Periodic minorants for the fluxonium potential 0.125φ² − 2 cos φ + 0.2 cos 2φ

A Josephson junction shunted by an inductor, at zero flux, has H = 4n² + V in units of its charging energy, with V = 0.125φ² − 2 cos φ + 0.2 cos 2φ. Here n = −i d/dφ, and φ runs over the whole line. Bound the two lowest levels, E₀ and E₁.

Bounds, including those on π² and E₁ − E₀, are rounded outwards (lower ones down, upper ones up). Gaps come from the printed numbers.

Replacing the cosines by −2.2 leaves an oscillator of frequency √2, so E₀ ≥ −1.50 and E₁ ≥ −0.08. To do better, take a whole number M, put z = cos(φ/M), and keep the first J of the positive terms in φ² = M²[2(1 − z) + (1/3)(1 − z)² + (4/45)(1 − z)³ + …], for |φ| ≤ πM. Neumann cuts at ±πM only lower the levels, so in each parity the lesser of the inner level and the least V outside is a lower bound. With M = 3, V > 8.825 outside, as π² > 9.8, and J = 1 gives V ≥ 6.4z⁶ − 9.6z⁴ − 8z³ + 3.6z² + 3.75z + 2.05 inside. The inner problem's lowest even and odd states ψ have the sign of a factor G, so μₜ = ∫zᵗGψ dφ are moments of a positive measure (Handy and Bessis). Write (H − E)Gh(z) = GR, with primes for d/dz. Then ∫GRψ dφ = 0 is their recursion.
For E₀, with G = 1 and μ₀ = 1:
  R = ((4/9)z² − 4/9)h″ + (4/9)zh′ + (6.4z⁶ − 9.6z⁴ − 8z³ + 3.6z² + 3.75z + 2.05 − E)h
  6.4μₜ₊₆ − 9.6μₜ₊₄ − 8μₜ₊₃ + 3.6μₜ₊₂ + 3.75μₜ₊₁ + [(1/180)(80t² + 369) − E]μₜ − (4/9)t(t − 1)μₜ₋₂ = 0
  μ₆ = (−41 + 20E − 75μ₁ − 72μ₂ + 160μ₃ + 192μ₄)/128
  μ₇ = (−449μ₁ + 180Eμ₁ − 675μ₂ − 648μ₃ + 1440μ₄ + 1728μ₅)/1152
  μ₈ = (−787 + 540E − 2025μ₁ − 3322μ₂ + 360Eμ₂ + 2970μ₃ + 3888μ₄ + 2880μ₅)/2304
At E = −0.14,
  h = z⁶ + 2z⁵ + z⁴ + 0.5z³ + z² + 0.3z + 0.537
  h′ = 6z⁵ + 10z⁴ + 4z³ + 1.5z² + 2z + 0.3
  h″ = 30z⁴ + 40z³ + 12z² + 3z + 2
  R = 6.4z¹² + 12.8z¹¹ − 3.2z¹⁰ − 24z⁹ − 15.6z⁸ + 0.07z⁷ + 19.1268z⁶ + (3829/180)z⁵ − (275059/45000)z⁴ − (127339/9000)z³ + (76169/45000)z² + 1.47075z + 258427/900000
R is positive for −1 < z < 1, with minimum 0.0024 at z ≈ 0.971. As h > 0 too, the local energy E + R/h exceeds E, and E₀ > −0.14 (Barta).
For E₁, with G = sin(φ/6) and μ₀ = 1:
  R = ((4/9)z² − 4/9)h″ + ((8/9)z + 4/9)h′ + (6.4z⁶ − 9.6z⁴ − 8z³ + 3.6z² + 3.75z + 389/180 − E)h
  6.4μₜ₊₆ − 9.6μₜ₊₄ − 8μₜ₊₃ + 3.6μₜ₊₂ + 3.75μₜ₊₁ + [(1/180)(80t² + 80t + 389) − E]μₜ + (4/9)tμₜ₋₁ − (4/9)t(t − 1)μₜ₋₂ = 0
  μ₆ = (−389 + 180E − 675μ₁ − 648μ₂ + 1440μ₃ + 1728μ₄)/1152
  μ₇ = (−80 − 549μ₁ + 180Eμ₁ − 675μ₂ − 648μ₃ + 1440μ₄ + 1728μ₅)/1152
  μ₈ = (−847 + 540E − 2345μ₁ − 3682μ₂ + 360Eμ₂ + 2970μ₃ + 3888μ₄ + 2880μ₅)/2304
At E = 2.36,
  h = z⁶ + 2z⁵ + 3z⁴ + 3z³ − 0.8z² + 0.7z + 2.85
  h′ = 6z⁵ + 10z⁴ + 12z³ + 9z² − 1.6z + 0.7
  h″ = 30z⁴ + 40z³ + 36z² + 18z − 1.6
  R = 6.4z¹² + 12.8z¹¹ + 9.6z¹⁰ − 8z⁹ − 46.32z⁸ − 37.37z⁷ + (34819/900)z⁶ + (45599/900)z⁵ − (1667/225)z⁴ − (18289/900)z³ − (9803/9000)z² + (44269/18000)z + 8197/18000
R is positive for −1 < z < 1, with minimum 0.017 at z ≈ −0.282. Also h > 0, so E₁ > 2.36.

The table has the best bounds found for other M and J too, each with an exactly checked h. Diagonalization guides the choice of M, E and the highest moment, and the times leave out the lower orders run first. The gap is from E₀'s lower bound to its best upper bound, which is given below, relative to E₁ − E₀ ≈ 2.89.

M | J | highest moment in either parity | E₀ ≥ | E₁ ≥ | gap | seconds
3 | 1 | 20 | −0.1148 | 2.46 | 0.0026 | 0.4
3 | 2 | 24 | −0.10822 | 2.710 | 3.3×10⁻⁴ | 0.6
4 | 1 | 24 | −0.1115 | 2.65 | 0.0015 | 0.6
4 | 3 | 32 | −0.107314 | 2.7759 | 1.6×10⁻⁵ | 1
5 | 4 | 40 | −0.1072690 | 2.78104 | 7.2×10⁻⁷ | 3
6 | 8 | 48 | −0.1072669312 | 2.78141889 | 2.2×10⁻⁹ | 6

For M = 4 and J = 3 the potential is (1152z⁸ − 2304z⁶ + 720z⁴ − 8z³ + 486z² − 264z + 137)/45. Moments up to z⁸, z¹², z¹⁶, z²⁰, z²⁴ and z³² give E₀ ≥ −1.9, −0.36, −0.124, −0.1099, −0.107335 and −0.107314.

From above, a Gaussian of variance v, and φ times it, have the energies
  1/v + 0.125v − 2 exp(−0.5v) + 0.2 exp(−2v)
  3/v + 0.375v − 2(1 − v) exp(−0.5v) + 0.2(1 − 4v) exp(−2v)

oscillator states of each parity | v | E₀ ≤ | E₁ ≤
1 | 1.4 | −0.091 | 3.01
4 | 1.4 | −0.107174 | 2.804
12 | 1.4 | −0.1072669235 | 2.78141935
45 | 1 | −0.1072669248 | 2.78141935

So the best bounds put the transition energy E₁ − E₀ in [2.888685814, 2.888686282].